Two strictly correlated electrons in a dot of 15 squares

In the continuous plane, the density ρ is constant on unit squares, listed with their lowest corners: A (0,0) 0.1, B (1,0) 0.1, C (4,0) 0.1, D (0,1) 0.1, E (1,1) 0.2, F (2,1) 0.2, G (3,1) 0.1, H (4,1) 0.1, J (1,2) 0.2, K (2,2) 0.2, L (3,2) 0.2, M (4,2) 0.1, P (1,3) 0.1, Q (2,3) 0.1, R (1,4) 0.1. Pairs at distance d repel with w = 1/d. V is the least mean repulsion of any plan, a joint distribution of the 2 positions with density ρ.

Bounds on V are rounded outwards (lower ones down, upper ones up). Gaps come from the printed numbers.

With ∫rρ = (4.8, 4.1) and ∫r²ρ ≈ 25.33, the mean d² of a pair is at most 2(25.33 − 39.85/2) ≈ 10.8, which would need a fixed centre of mass. As w is falling and convex in d², V ≥ 0.304.

A plan on cell centres becomes a continuous one, with the same distances, when all particles slide together across their cells. This one gives V ≤ 0.363:
probability | cells | d² | repulsion, rounded
0.1 | AK | 8 | 0.354
0.1 | BQ | 10 | 0.316
0.1 | CK | 8 | 0.354
0.1 | DL | 10 | 0.316
0.1 | EL | 5 | 0.447
0.1 | EM | 10 | 0.316
0.1 | FP | 5 | 0.447
0.1 | FR | 10 | 0.316
0.1 | GJ | 5 | 0.447
0.1 | HJ | 10 | 0.316

For a lower bound, take any plan and round each coordinate up or down at random, independently and without bias, to a mesh of spacing h. That adds a variance of h²/6 on average, so if w″ ≤ κ the repulsion rises by at most κh²/6 for each pair and axis, or κh²/3 in all. Lowering 1/d to (3c² − d²)/(2c³) for d < c makes κ = 2/c³. Whatever the plan, each cell's weight goes equally to its corners, giving node occupations m. So for any potential u on the nodes, the rounded plan costs at least the mesh bound, Σmu + min(repulsion − Σu), minimized over all their configurations. For h = 1 and c = 3, with an optimal u rounded:
y = 0, x = 0, 1, 2, 4, 5: m = 0.025, 0.05, 0.025, 0.025, 0.025; u = 0.036, 0.078, 0.098, 0.042, 0
y = 1, x = 0, 1, 2, 3, 4, 5: m = 0.05, 0.125, 0.125, 0.075, 0.075, 0.05; u = 0.078, 0.151, 0.19, 0.172, 0.116, 0.042
y = 2, x = 0, 1, 2, 3, 4, 5: m = 0.025, 0.125, 0.2, 0.175, 0.125, 0.05; u = 0.085, 0.168, 0.244, 0.225, 0.153, 0.069
y = 3, x = 1, 2, 3, 4, 5: m = 0.075, 0.15, 0.125, 0.075, 0.025; u = 0.149, 0.224, 0.188, 0.114, 0.06
y = 4, x = 1, 2, 3: m = 0.05, 0.075, 0.025; u = 0.094, 0.131, 0.114
y = 5, x = 1, 2: m = 0.025, 0.025; u = 0.04, 0.048
Rounded down, Σmu is 0.3103 and the minimum is 0.0113, with particles at (2, 0) and (2, 3).

Finer meshes, with upper bounds from sliding plans across cells of side h (the best of which stands for V in gap/V), give
h | nodes | c | mesh bound | κh²/3, rounded up | V ≥ | V ≤ | gap/V | time
1 | 27 | 3 | 0.321 | 0.025 | 0.296 | 0.363 | 20% | 0.02 s
1/2 | 83 | 2.8 | 0.3339 | 0.0076 | 0.3263 | 0.3474 | 6.2% | 0.03 s
1/3 | 169 | 2.8 | 0.3357 | 0.0034 | 0.3323 | 0.3445 | 3.6% | 0.08 s
1/4 | 285 | 2.7 | 0.3382 | 0.0022 | 0.3360 | 0.3437 | 2.2% | 0.1 s
1/6 | 607 | 2.7 | 0.3386 | 0.0010 | 0.3376 | 0.3430 | 1.6% | 0.7 s
1/8 | 1049 | 2.7 | 0.3388 | 0.0006 | 0.3382 | 0.3427 | 1.3% | 2 s

Averages over the finest plan (uncertified):
one electron in | its partner's position | distance
A, around (0.5, 0.5) | (2.8, 2.4) | 3.0
B, around (1.5, 0.5) | (2.6, 3.0) | 2.8
C, around (4.5, 0.5) | (2.0, 2.6) | 3.2
D, around (0.5, 1.5) | (3.3, 2.2) | 2.9
E, around (1.5, 1.5) | (3.9, 2.8) | 2.8
F, around (2.5, 1.5) | (1.8, 4.0) | 2.9
G, around (3.5, 1.5) | (1.2, 2.8) | 2.8
H, around (4.5, 1.5) | (1.6, 2.3) | 3.1
J, around (1.5, 2.5) | (4.2, 1.4) | 3.0
K, around (2.5, 2.5) | (1.9, 0.5) | 3.1
L, around (3.5, 2.5) | (1.0, 1.4) | 2.9
M, around (4.5, 2.5) | (1.7, 1.8) | 3.0
P, around (1.5, 3.5) | (3.0, 1.3) | 2.7
Q, around (2.5, 3.5) | (1.9, 0.9) | 2.7
R, around (1.5, 4.5) | (2.4, 1.6) | 3.1